The lowest energy per electron in the attractive Hubbard model on a chain with four-rings and four sites per cell

Spin-½ electrons move on an infinite one-dimensional lattice with sites A, B, C and D in each cell. Each cell's bonds, with the far end's cell offset in brackets, are of three types:
  α: A–B, A–C, B–D, C–D
  β: A–A(1), D–D(1)
  γ: B–C(1)
Coordination numbers are 4 for A and D, and 3 for B and C.

  H = −Σ_bonds t T_ij + Σ_sites U d_i,

with T_ij = Σ_σ (c†_iσ c_jσ + h.c.), n_i = n_i↑ + n_i↓ and d_i = n_i↑ n_i↓. Here t = 1 and U = −3. What is the least x = x_c for which H + xN ≥ 0 at every electron number N? Then −x_c is the infimum of the energy per electron.

Bounds are rounded outwards (lower ones down, upper ones up), and Lanczos's values of Δ up. Percentages come from the printed bounds.

A lower bound on x_c. A pair of energy Δ shows that x_c ≥ −Δ/2. At wave number k the one-electron levels solve ε⁴ + (4 cos k)ε³ − (3 − 2 cos 2k)ε² − (8 cos k)ε + 2 + 2 cos 2k = 0. Apply 3 c†_A↑ c†_A↓ + 2 c†_B↑ c†_B↓ + 2 c†_C↑ c†_C↓ + 3 c†_D↑ c†_D↓, summed over the cells R with phase exp(ikR) at k = 0, to the empty lattice. Lanczos's recursion from this state has the diagonal elements −3, 0, −12/10313, ≈0.0094488, ≈−0.039517 and squared couplings 188/13, 10313/611, ≈14.979, ≈11.899. Numbers marked ≈ are rounded from exact fractions, which the later steps use. Two vectors give Δ = −1.5 − √(2.25 + 188/13) ≤ −5.5879, and further ones −6.5900, −7.0308 and −7.1984.
A larger basis has every configuration, up to translation, that H reaches in a few steps from a pair within one site. With 136 of them, the lowest Δ is about −7.291 at k = 0, −7.204 at π/6, −6.956 at π/3, −6.581 at π/2, −6.139 at 2π/3, −5.709 at 5π/6 and −5.371 at π. At k = 0 the proved bounds are:
steps | configurations | x_c is at least
1 | 18 | 2.7946
2 | 42 | 3.2981
3 | 72 | 3.5298
4 | 104 | 3.6163
6 | 168 | 3.6569
9 | 264 | 3.6646
12 | 360 | 3.6654
One electron at k = 0 has energy at most −3.5615, so x_c ≥ 3.5615, which is no better.

An upper bound. Spread the terms of one cell of H + xN over equivalent places in a cluster operator h, or in several (I, II, …). The whole is then a positive sum of symmetric copies of these, so if the empty state is lowest in each, it is an exact ground state. The table has the least x for which this was proved, with each type of term's total shared equally and with the shares optimized. In equal sharing, each of several clusters counts once for every symmetric copy that it has per cell. The equivalent sites are A ~ D and B ~ C. Sites are named by position, so B1 is site B of cell 1.
row | sites | bonds | equal weights | optimized | excess over 3.6654 | seconds
(a) | B0 C1; A0 B0; A0 A1 | 1γ; 1α; 1β | 4.820 | 4.365 | 19% | <0.1
(b) | A0 B0 C1; A0 B0 A1 | 1α 1γ; 1α 1β | 4.896 | 4.160 | 13% | 0.1
(c) | A0 B0 A1 C1 | 2α 1β 1γ | 4.079 | 4.079 | 11% | <0.1
(d) | A0 B0 D0 A1 C1 | 3α 1β 1γ | 4.575 | 3.979 | 8.6% | 0.1
(e) | A0 B0 D0 A1 C1 D1 | 4α 2β 1γ | 3.934 | 3.934 | 7.3% | 0.2
(f) | A0 B0 C0 D0 A1 C1 D1 | 6α 2β 1γ | 3.986 | 3.902 | 6.5% | 1
(g) | A0 B0 C0 D0 A1 B1 C1 D1 | 8α 2β 1γ | 4.045 | 3.878 | 5.8% | 4

Row (a), with sites numbered from 1 as listed, has bonds γ 12 in I, α 12 in II and β 12 in III. At x = 4.37, take
  h on I = −T_12 − 0.371(d_1 + d_2)/2 + 2.099(n_1 + n_2)/2.
  h on II = −4 T_12 − 0.556 d_1 − 5.629 d_2 + 3.148 n_1 + 6.641 n_2.
  h on III = −2 T_12 − 5.444(d_1 + d_2)/2 + 5.592(n_1 + n_2)/2.
With 1, 2, … electrons the lowest levels are all positive: about 0.05, 0.004, 1.96, 3.83 on I; 0.53, 0.01, 7.51, 13.39 on II; 0.80, 0.006, 3.67, 5.74 on III. So x_c ≤ 4.37. The table's 4.365 has a separate certificate, not shown, with less rounded coefficients.

Row (b) has bonds α 12, γ 23 in I and α 12, β 13 in II. At x = 4.16, take
  h on I = −0.275 T_12 − T_23 + 0.135 d_1 − 1.084 d_2 − 0.603 d_3 + 0.102 n_1 + 1.633 n_2 + 1.125 n_3.
  h on II = −3.725 T_12 − 2 T_13 − 6.605 d_1 + 0.47 d_3 − 4.313 d_2 + 6.955 n_1 + 1.263 n_3 + 5.562 n_2.
The levels are all positive: about 0.0003, 0.0007, 0.27, 0.56, 2.60, 4.17 on I; 0.28, 0.0007, 2.16, 4.14, 11.99, 17.11 on II. So x_c ≤ 4.16.

Row (d) has bonds α 12 23 45, β 14, γ 25. At x = 3.98, take
  h = −2.127 T_12 − 0.735 T_23 − 1.138 T_45 − 2 T_14 − T_25 − 3.702 d_1 + 0.423 d_3 − 2.721 d_4 − 4.156 d_2 − 1.844 d_5 + 4.397 n_1 + 0.185 n_3 + 3.378 n_4 + 5.348 n_2 + 2.612 n_5.
The levels are all positive: about 0.001, 0.002, 0.25, 0.79, 3.26, 4.46, 7.93, 9.97, 15.67, 19.84. So x_c ≤ 3.98. The table's 3.979 has a separate certificate.

Row (e) has bonds α 12 23 45 56, β 14 36, γ 25. At x = 3.94, take
  h = −4(T_12 + T_23 + T_45 + T_56)/4 − 2(T_14 + T_36)/2 − T_25 − 6(d_1 + d_3 + d_4 + d_6)/4 − 6(d_2 + d_5)/2 + 7.88(n_1 + n_3 + n_4 + n_6)/4 + 7.88(n_2 + n_5)/2.
The levels are all positive: about 0.23, 0.008, 0.70, 0.88, 2.58, 3.79, 5.91, 7.53, 10.44, 12.28, 16.38, 19.52. So x_c ≤ 3.94. The table's 3.934 has a separate certificate.

Row (g) is best, and equal weights reach only 3.934. Result: 3.6654 ≤ x_c ≤ 3.878. So no larger complex can lie more than 0.2126 per electron below the best of the trial states. The upper bound comes from row (g), by a separate certificate that is not shown.